Ground-state bootstrap of coupled anharmonic modes

On the whole of ℝ², with ħ = 1, H = ½(p_x² + p_y²) + V and
  V = 0.5x² + 0.25x⁴ − y² + y⁴ − 0.1xy³ + y.
Bound the ground energy E₀ on both sides.

Bounds, including derived ones, are rounded outwards (lower ones down, upper ones up). Widths, growth factors and percentages come from the printed numbers, and keep two significant digits.

The partial derivatives of V are
  V_x = x³ − 0.1y³ + x
  V_y = −0.3xy² + 4y³ − 2y + 1
Stationarity, ⟨[H, O]⟩ = 0, gives
  O = xp_x: ⟨p_x²⟩ = ⟨x⁴⟩ − 0.1⟨xy³⟩ + ⟨x²⟩
  O = yp_y: ⟨p_y²⟩ = −0.3⟨xy³⟩ + 4⟨y⁴⟩ − 2⟨y²⟩ + ⟨y⟩
  O = p_x: ⟨x³⟩ − 0.1⟨y³⟩ + ⟨x⟩ = 0
  O = p_y: −0.3⟨xy²⟩ + 4⟨y³⟩ − 2⟨y⟩ + 1 = 0
So E₀ = ⟨ε⟩, with ε = 0.75x⁴ − 0.3xy³ + 3y⁴ + x² − 2y² + 1.5y.

Every state has ⟨O†O⟩ ≥ 0, and the ground state also has ⟨O†[H, O]⟩ ≥ 0, as O cannot lower its energy. For O = ∂_x + W, with a polynomial W, these are ⟨P⟩ ≥ 0 and ⟨N⟩ ≥ 0, where
  P = xV_x + W² − W_x, N = ½V_xx − 2WV_x + 0.5|∇W|², and likewise in the other variables.

From below:
  O = ∂_x + 1.2x: P₁ = x⁴ − 0.1xy³ + 2.44x² − 1.2
  O = ∂_y + 0.7 + 0.5y − 0.9y²: P₂ = −0.3xy³ + 4.81y⁴ − 0.9y³ − 3.01y² + 3.5y − 0.01
  ε − 0.5P₁ − 0.5P₂ = 0.25x⁴ − 0.1xy³ + 0.595y⁴ + 0.45y³ − 0.22x² − 0.495y² − 0.25y + 0.605
This equals 0.38 + vᵀGv, where the positive pivots of G's Gaussian elimination show that it is a sum of squares:
  v = (y², xy, x², y, 1), G = [0.595, −0.05, −0.032, 0.225, −0.294; −0.05, 0.064, 0, 0, 0; −0.032, 0, 0.25, 0, −0.11; 0.225, 0, 0, 0.093, −0.125; −0.294, 0, −0.11, −0.125, 0.225], pivots ≈ 0.60, 0.060, 0.25, 0.0013, 0.0043
Hence E₀ ≥ 0.38.

From above:
  O = ∂_x + 1.6x: N₃ = −3.2x⁴ + 0.32xy³ − 1.7x² + 1.78
  O = ∂_y + 2.2y: N₄ = 1.32xy³ − 17.6y⁴ − 0.3xy + 14.8y² − 4.4y + 1.42
  −ε − 0.4N₃ − 0.3N₄ + 0.4V_y = 0.53x⁴ − 0.224xy³ + 2.28y⁴ − 0.12xy² + 1.6y³ − 0.32x² + 0.09xy − 2.44y² − 0.98y − 0.738
This equals −1.67 + vᵀGv:
  v = (y², xy, x², y, 1), G = [2.28, −0.112, −0.053, 0.8, −1.37; −0.112, 0.106, 0, −0.06, 0.045; −0.053, 0, 0.53, 0, −0.16; 0.8, −0.06, 0, 0.3, −0.49; −1.37, 0.045, −0.16, −0.49, 0.932], pivots ≈ 2.3, 0.10, 0.53, 0.014, 0.030
Hence E₀ ≤ 1.67.

Give weight 1 to x and y and weight 2 to each momentum. Both conditions, for all O up to a total weight, and stationarity, for products of two such O, form a semidefinite program in the moments. Its least and greatest ⟨H⟩ bound E₀, and its duals are checked exactly. The width between the bounds is relative to the zero-point energy, E₀ − min V ≈ 1.74.

constraints | free moments | lower | upper | width | seconds
⟨V⟩ with position moments only | 14 | −1.0572 | none | — | 0.01
weight 2, without ⟨O†[H, O]⟩ ≥ 0 | 11 | 0.42 | none | — | 0.03
weight 2 (8 operators) | 17 | 0.42 | 1.38 | 0.55 | 0.03
weight 3 (16 operators) | 35 | 0.673 | 0.734 | 0.035 | 0.09
weight 4 (30 operators) | 52 | 0.68617 | 0.6894 | 0.0019 | 0.4
weight 5 (50 operators) | 85 | 0.68629927 | 0.6863055 | 3.6×10⁻⁶ | 3
weight 6 (80 operators) | 115 | 0.68629972 | 0.68629979 | 4.0×10⁻⁸ | 20

Trial states give E₀ ≤ 0.68696 (Hartree product) and E₀ ≤ 0.68629973 (44 oscillator states a variable). The bootstrap's upper bound passes the first at weight 5.

With constraints left out at weight 4, each bound's distance from the opposite end of the best interval, [0.68629972, 0.68629973], grows by the factor in brackets:

restriction | lower | upper
momenta appear in no product | 0.664 (×170) | 1.38 (×220)
no O above weight 2 mixes variables | 0.68576 (×4.2) | 0.698 (×3.8)
⟨O†O⟩ only without momenta | 0.46 (×1700) | 0.89 (×66)
⟨O†[H, O]⟩ ≥ 0 only to weight 3, stationarity kept | 0.6812 (×39) | 0.729 (×14)
⟨O†O⟩ only to weight 3 | 0.6821 (×32) | 0.714 (×8.9)

The same constraints bound other means. The further columns are uncertified.

mean of | certified at weight 4 | a loose optimum at weight 2, without ⟨O†[H, O]⟩ ≥ 0 | Hartree product state
x | [−0.02550, −0.02526] | −0.016 | −0.025
y | [−0.5063, −0.4997] | −0.20 | −0.50
x² | [0.35558, 0.35578] | 0.42 | 0.36
y² | [0.5432, 0.5452] | 0.61 | 0.54
xy | [0.02094, 0.02126] | 0.019 | 0.013
x⁴ | [0.35645, 0.35677] | 0.18 | 0.36
p_x² | [0.70963, 0.70976] | 0.60 | 0.71

The covariance of x and y is in [0.00802, 0.00864], so they are correlated. A Gaussian with variances 0.35 and 0.25, centred at (−0.02, −0.5), gives E₀ ≤ 0.7485, above the best upper bound by 3.6% of the zero-point energy. The harmonic approximation min V + ½Σω, with min V ≈ −1.057 and ω ≈ 1.00, 2.72, gives 0.803, which is provably too high.